One electron on the bare nuclei of C₂H₄Cl₂ (SMILES ClCCCl)

The 8 nuclei of C₂H₄Cl₂ are fixed by this idealized Z-matrix, in bohr and degrees:
Cl1
C2 Cl1 3.35
C3 C2 2.85 Cl1 110
Cl4 C3 3.35 C2 110 Cl1 180
H5 C2 2.05 Cl1 108 C3 −120
H6 C2 2.05 Cl1 108 C3 120
H7 C3 2.05 C2 111 Cl1 −60
H8 C3 2.05 C2 111 Cl1 60
One nonrelativistic electron in ℝ³ has H = −½Δ − Σ Zᵢ/rᵢ in atomic units. We enclose the deepest levels of this ion, C₂H₄Cl₂⁴⁹⁺.

Bounds are rounded outwards (lower ones down, upper ones up). Percentages come from the printed numbers.

Near a nucleus Z, the other 7 attract by Φ + U₁ + U₂ + …, where the multipole Uₗ has the angular mean square (Mₗrˡ)²/(2l+1), so M₁ is the field. Its 1s level should be near e = −Z²/2 − Φ. Distances are shown rounded, but all sums use them unrounded.
Cl1: Φ = 6/3.35 + 6/5.09 + 17/8.13 + 2×1/4.44 + 2×1/5.47 ≈ 5.879, so e ≈ −150.379. The fields, 0.53 from C2, 0.26 from Cl4, 0.23 from C3, 0.051 from H5 and 3 more, combine to M₁ = 1.13; M₂ = 0.238 and M₃ = 0.056.
Cl4: Φ = 17/8.13 + 6/5.09 + 6/3.35 + 2×1/5.46 + 2×1/4.45 ≈ 5.878, so e ≈ −150.378. The fields, 0.53 from C3, 0.26 from Cl1, 0.23 from C2, 0.051 from H7 and 3 more, combine to M₁ = 1.13; M₂ = 0.238 and M₃ = 0.056.

Cutting space into disjoint balls and their exterior, with Neumann conditions, lowers every level. For a nucleus alone in a ball of radius d, the slopes of hydrogen's regular s and p solutions at Zd give floors, in units of Z²: Cl (d = 0.9) has its first two levels above −0.501×289 and −0.126×289; C (d = 0.7) has no level under −0.522×36; H (d = 0.5) has no level under −3.056. In Cl1's ball the others attract by at most Σ Z/(distance − 0.9) ≈ 6/2.45 + 6/4.19 + 17/7.23 + 2×1/3.54 + 2×1/4.57, which rounds up to 7.3. The exterior's potential is harmonic, so it is lowest on some ball's surface. For each ball, here are that attraction, the floors under its first two levels, and the floor under the potential on its surface.
ball | others | first | second | surface
Cl1, Cl4 | 7.3 | −152.1 | −43.8 | −26.2
C2, C3 | 15.2 | −34.0 | – | −23.8
H5 (the worst H) | 14.1 | −17.2 | – | −16.1
So at most 2 levels lie under ρ = −43.8, set by Cl1's second level, and the ground energy is at least −152.1, against −1250 for the united atom. The balls tried give no ρ a full hartree above the 1s levels of C, so those aren't enclosed.

With that count, Temple's lower bound lies about σ²/(−43.8 − e) under the energy of a trial function with variance σ². A plain 1s has σ² ≈ M₁²/Z² + 9M₂²/2Z⁴ + 45M₃²/Z⁶. The factor 1 + Σ Uₗ(1/(lZ²) + r/((l+1)Z)), over l ≤ L, cancels those multipoles and gains about 9M₁²/4Z⁴ + 15M₂²/2Z⁶ + 525M₃²/8Z⁸.
Cl1: σ² ≈ 1.13²/289 + 0.238²/18560 + 0.056²/536390 ≈ 0.0044, and with every remainder bounded it is at most 0.0045, costing 0.0045/107 = 4.2×10⁻⁵. Polarizing gains 3.4×10⁻⁵ + 1.8×10⁻⁸ + 3.0×10⁻¹¹, and leaves σ² ≤ 3.3×10⁻⁶, 1.5×10⁻⁸, 8.7×10⁻⁹ for L = 1, 2, 3.
Cl4: σ² ≈ 1.13²/289 + 0.238²/18560 + 0.056²/536390 ≈ 0.0044, and with every remainder bounded it is at most 0.0045, costing 0.0045/107 = 4.2×10⁻⁵. Polarizing gains 3.4×10⁻⁵ + 1.8×10⁻⁸ + 3.0×10⁻¹¹, and leaves σ² ≤ 3.3×10⁻⁶, 1.5×10⁻⁸, 8.7×10⁻⁹ for L = 1, 2, 3.

Lehmann's method treats the 2 functions together: if (H−λ)(H−ρ) is negative on the span of m of them, m levels lie between λ and ρ. Terms between sites are bounded by Cauchy–Schwarz. This and Ritz's upper bounds take 0.2 s of interval arithmetic. The table has each level's enclosure without polarization, its widths before rounding as L grows, and the best enclosure.
level | near | L=0 | widths at L=1, 2, 3 | best | width/Φ
1 | Cl1 | [−150.378547, −150.378504] | 3×10⁻⁸, 1×10⁻¹⁰, 8×10⁻¹¹ | [−150.378538965, −150.378538964] | 2×10⁻⁸%
2 | Cl4 | [−150.378078, −150.378035] | 3×10⁻⁸, 1×10⁻¹⁰, 8×10⁻¹¹ | [−150.378070669, −150.378070668] | 2×10⁻⁸%

Only the rounding of the Z-matrix makes Φ differ within {Cl1, Cl4}, which symmetry would make equivalent. To more digits Cl4's e is in [−150.3780360, −150.3780359], so level 2 lies between 3.46×10⁻⁵ and 3.48×10⁻⁵ below it. The balls' −152.1 was 1.1% too low.